Local energies for the quantum Fredrickson–Andersen model on a star with three arms

The bonds ⟨ij⟩ are 1–2, 1–3, 1–4. Each site is 0 or 1 (excited, at energy δ), and at least one is excited. A site flips with amplitude −g times its number of excited neighbours. Enclose the lowest eigenvalue E₀ for
  (a) g = 3; δ = 1
  (b) g = 1 on site 1 and 2 elsewhere; δ = 3
  (c) g = 2; δ = 3

Bounds are rounded outwards (lower ones down, upper ones up). Percentages come from the rounded numbers as printed.

(a) No off-diagonal element is positive, so by Perron–Frobenius some ground state is nonnegative and has every symmetry. Up to the site permutations (2 3 4) and (2 3), the amplitudes (with their weights) are ψ₁ on 1000 (1), ψ₂ on 0100 (3), ψ₃ on 1100 (3), ψ₄ on 0110 (3), ψ₅ on 1110 (3), ψ₆ on 0111 (1), ψ₇ on 1111 (1). The weight w counts the configurations that share an amplitude. H is symmetric for the squared norm Σ wψ², and ⟨H⟩ = Σ wψ(Hψ)/Σ wψ². On the amplitudes, H acts as
  (Hψ)₁ = ψ₁ − 9ψ₃
  (Hψ)₂ = ψ₂ − 3ψ₃
  (Hψ)₃ = −3ψ₁ − 3ψ₂ + 2ψ₃ − 6ψ₅
  (Hψ)₄ = 2ψ₄ − 6ψ₅
  (Hψ)₅ = −6ψ₃ − 6ψ₄ + 3ψ₅ − 3ψ₇
  (Hψ)₆ = 3ψ₆ − 9ψ₇
  (Hψ)₇ = −9ψ₅ − 9ψ₆ + 4ψ₇
The row sums are −8, −2, −10, −4, −12, −6, −14, so E₀ ≥ −14 (Gershgorin).

For any positive ψ, the lowest level is a weighted average of the entry-by-entry ratios Hψ/ψ, as the overlap of ψ with that nonnegative ground state shows. So the least ratio is a lower bound (Barta), while ⟨H⟩ is an upper bound. ψ = (3, 1, 3, 2, 4, 5, 6) gives Hψ = (−24, −8, −30, −20, −36, −39, −57), with ratios −8, −8, −10, −10, −9, −7.8, −9.5. The least gives E₀ ≥ −10, and ⟨H⟩ = (−72 − 24 − 270 − 120 − 432 − 195 − 342)/(9 + 3 + 27 + 12 + 48 + 25 + 36) = −291/32 ≤ −9.0937.

ψ = (8, 3, 9, 6, 11, 11, 15) gives Hψ = (−73, −24, −81, −54, −102, −102, −138), with ratios of about −9.125, −8, −9, −9, −9.27, −9.27, −9.2. The least gives E₀ ≥ −102/11 ≥ −9.2728, and ⟨H⟩ = (−584 − 216 − 2187 − 972 − 3366 − 1122 − 2070)/(64 + 27 + 243 + 108 + 363 + 121 + 225) ≤ −9.1372.

ψ = (36, 12, 40, 27, 50, 51, 69) gives Hψ = (−324, −108, −364, −246, −459, −468, −633), with ratios of about −9, −9, −9.1, −9.11, −9.18, −9.18, −9.17. The least gives E₀ ≥ −9.18, and ⟨H⟩ = (−11664 − 3888 − 43680 − 19926 − 68850 − 23868 − 43677)/(1296 + 432 + 4800 + 2187 + 7500 + 2601 + 4761) ≤ −9.1425.

Hence −9.18 ≤ E₀ ≤ −9.1425, a gap of 0.37% of the trial energy's depth below the best unsymmetrized configuration (at 1). Numerically (uncertified) E₀ ≈ −9.1430, so the lower bound has 99% of the slack.

(b) Now
  (Hψ)₁ = 3ψ₁ − 6ψ₃
  (Hψ)₂ = 3ψ₂ − ψ₃
  (Hψ)₃ = −2ψ₁ − ψ₂ + 6ψ₃ − 4ψ₅
  (Hψ)₄ = 6ψ₄ − 2ψ₅
  (Hψ)₅ = −4ψ₃ − 2ψ₄ + 9ψ₅ − 2ψ₇
  (Hψ)₆ = 9ψ₆ − 3ψ₇
  (Hψ)₇ = −6ψ₅ − 3ψ₆ + 12ψ₇
The row sums are −3, 2, −1, 4, 1, 6, 3, so E₀ ≥ −3.

ψ = (5, 1, 3, 1, 2, 1, 2) gives Hψ = (−3, 0, −1, 2, 0, 3, 9), with ratios of about −0.6, 0, −0.33, 2, 0, 3, 4.5. The least gives E₀ ≥ −3/5 = −0.6, and ⟨H⟩ = (−15 − 9 + 6 + 3 + 18)/(25 + 3 + 27 + 3 + 12 + 1 + 4) = 0.04.

ψ = (17, 3, 9, 2, 5, 1, 3) gives Hψ = (−3, 0, −3, 2, −1, 0, 3), with ratios of about −0.18, 0, −0.33, 1, −0.2, 0, 1. The least gives E₀ ≥ −1/3 ≥ −0.3334, and ⟨H⟩ = (−51 − 81 + 12 − 15 + 9)/(289 + 27 + 243 + 12 + 75 + 1 + 9) = −63/328 ≤ −0.1920.

ψ = (69, 12, 37, 7, 20, 4, 11) gives Hψ = (−15, −1, −8, 2, −4, 3, 0), with ratios of about −0.22, −0.08, −0.22, 0.29, −0.2, 0.75, 0. The least gives E₀ ≥ −5/23 ≥ −0.2174, and ⟨H⟩ = (−1035 − 36 − 888 + 42 − 240 + 12)/(4761 + 432 + 4107 + 147 + 1200 + 16 + 121) ≤ −0.1989.

Hence −0.2174 ≤ E₀ ≤ −0.1989, a gap of 0.58% of the trial energy's depth below the best unsymmetrized configuration (at 3). Numerically E₀ ≈ −0.2000, so the lower bound has 94% of the slack.

(c) Now
  (Hψ)₁ = 3ψ₁ − 6ψ₃
  (Hψ)₂ = 3ψ₂ − 2ψ₃
  (Hψ)₃ = −2ψ₁ − 2ψ₂ + 6ψ₃ − 4ψ₅
  (Hψ)₄ = 6ψ₄ − 4ψ₅
  (Hψ)₅ = −4ψ₃ − 4ψ₄ + 9ψ₅ − 2ψ₇
  (Hψ)₆ = 9ψ₆ − 6ψ₇
  (Hψ)₇ = −6ψ₅ − 6ψ₆ + 12ψ₇
The row sums are −3, 1, −2, 2, −1, 3, 0, so E₀ ≥ −3.

ψ = (6, 2, 4, 2, 3, 2, 3) gives Hψ = (−6, −2, −4, 0, −3, 0, 6), with ratios −1, −1, −1, 0, −1, 0, 2. The least gives E₀ ≥ −1, and ⟨H⟩ = (−36 − 12 − 48 − 27 + 18)/(36 + 12 + 48 + 12 + 27 + 4 + 9) = −105/148 ≤ −0.7094.

ψ = (69, 23, 44, 17, 29, 13, 20) gives Hψ = (−57, −19, −36, −14, −23, −3, −12), with ratios of about −0.83, −0.83, −0.82, −0.82, −0.79, −0.23, −0.6. The least gives E₀ ≥ −19/23 ≥ −0.8261, and ⟨H⟩ = (−3933 − 1311 − 4752 − 714 − 2001 − 39 − 240)/(4761 + 1587 + 5808 + 867 + 2523 + 169 + 400) = −2598/3223 ≤ −0.8060.

Hence −0.8261 ≤ E₀ ≤ −0.8060, a gap of 0.53% of the trial energy's depth below the best unsymmetrized configuration (at 3). Numerically E₀ ≈ −0.8071, so the lower bound has 95% of the slack.